An electron in a nanocrystal of cubic symmetry with 44 facets

In nm, the crystal is cut out by x + y ≤ 3, x + y + z ≤ 4 and 3x + y + z ≤ 7, with their images under every permutation and sign change of x, y and z. Bound the lowest eigenvalue λ of the continuum −∇² with hard walls, and the confinement energy 38.1λ/m meV for an effective mass of m = 0.067 electron masses.

Bounds are rounded outwards (lower ones down, upper ones up). Gaps, percentages and energies in meV come from the printed bounds.

facet | copies | corners | area | distance from (0, 0, 0) | copies×area/distance
x + y = 3 | 12 | (3/2, 3/2, −1), (1, 2, 0), (3/2, 3/2, 1), (2, 1, 0) | √2 | 3√2/2 | 8
x + y + z = 4 | 8 | (3/2, 3/2, 1), (1, 3/2, 3/2), (3/2, 1, 3/2) | √3/8 | 4√3/3 | 3/4
3x + y + z = 7 | 24 | (7/3, 0, 0), (2, 1, 0), (3/2, 3/2, 1), (3/2, 1, 3/2), (2, 0, 1) | 13√11/24 | 7√11/11 | 143/7

The volume is 12 + 4/3 + 91/3 = 131/3, and a ball of that volume has a lower level (Faber–Krahn), so λ ≥ 2.068. A trial state that is constant on scaled copies of the surface gives λ ≤ π²Σ(area/distance)/(3×volume) ≈ π²×29.179/(3×43.667), at most 2.199.

The section at height z or −z has the area S = 46/3 − 8z/3 − 2z²/3 for 0 ≤ z ≤ 1, 10 + 8z − 6z² for 1 ≤ z ≤ 3/2, 34 − 20z + 2z² for 3/2 ≤ z ≤ 2 and 98 − 84z + 18z² for 2 ≤ z ≤ 7/3. By Faber–Krahn in the plane it costs at least V = (2.4048255…)²π/S, so the lowest level of −f″ + Vf is a lower bound. With each slab's least V, integrate −f″ + Vf = 1.9f downwards from f(7/3) = 0:

down to z | largest S | V ≥ | −f′/f
2.3 | 0.02000 | 908 | 39
2.2 | 0.3200 | 56.7 | 10.1
2.1 | 0.9800 | 18.5 | 5.97
2 | 2.000 | 9.08 | 4.21
1.9 | 3.220 | 5.64 | 3.24
1.8 | 4.480 | 4.05 | 2.61
1.7 | 5.780 | 3.14 | 2.17
1.6 | 7.120 | 2.55 | 1.84
1.5 | 8.500 | 2.13 | 1.57
1.4 | 9.440 | 1.92 | 1.36
1.3 | 10.26 | 1.77 | 1.19
1.2 | 10.96 | 1.65 | 1.04
1.1 | 11.54 | 1.57 | 0.910
1 | 12.00 | 1.51 | 0.798
0.9 | 12.39 | 1.46 | 0.698
0.8 | 12.77 | 1.42 | 0.608
0.7 | 13.14 | 1.38 | 0.524
0.6 | 13.49 | 1.34 | 0.444
0.5 | 13.83 | 1.31 | 0.369
0.4 | 14.16 | 1.28 | 0.296
0.3 | 14.47 | 1.25 | 0.224
0.2 | 14.773 | 1.22 | 0.152
0.1 | 15.06 | 1.20 | 0.081
0 | 15.33 | 1.18 | 0.0087

With no node and f still growing at the middle, λ ≥ 1.9. Among states even under x → −x, y → −y and z → −z, Liu's Crouzeix–Raviart bound (8923 faces) puts the first two levels above 1.99 and 6.08. Given the second, Lehmann–Goerisch turns each Ritz upper bound into a lower one, here with polynomials on 76 tetrahedra:

degree | functions | lower | upper | gap/upper | time
2 | 112 | 2.076 | 2.112 | 1.7% | 10 ms
3 | 364 | 2.0878 | 2.0912 | 0.16% | 30 ms
4 | 848 | 2.08887 | 2.08977 | 0.043% | 80 ms
6 | 2816 | 2.08922 | 2.08939 | 0.0081% | 0.4 s

With 2.08922 ≤ λ ≤ 2.08939, the energy is 1188.04 to 1188.15 meV, of which Faber–Krahn proves 99% and the slices 91%. The lowest level that is odd under x → −x lies in [4.2704, 4.2730], by the same method, so it is 1240.2 to 1241.9 meV higher.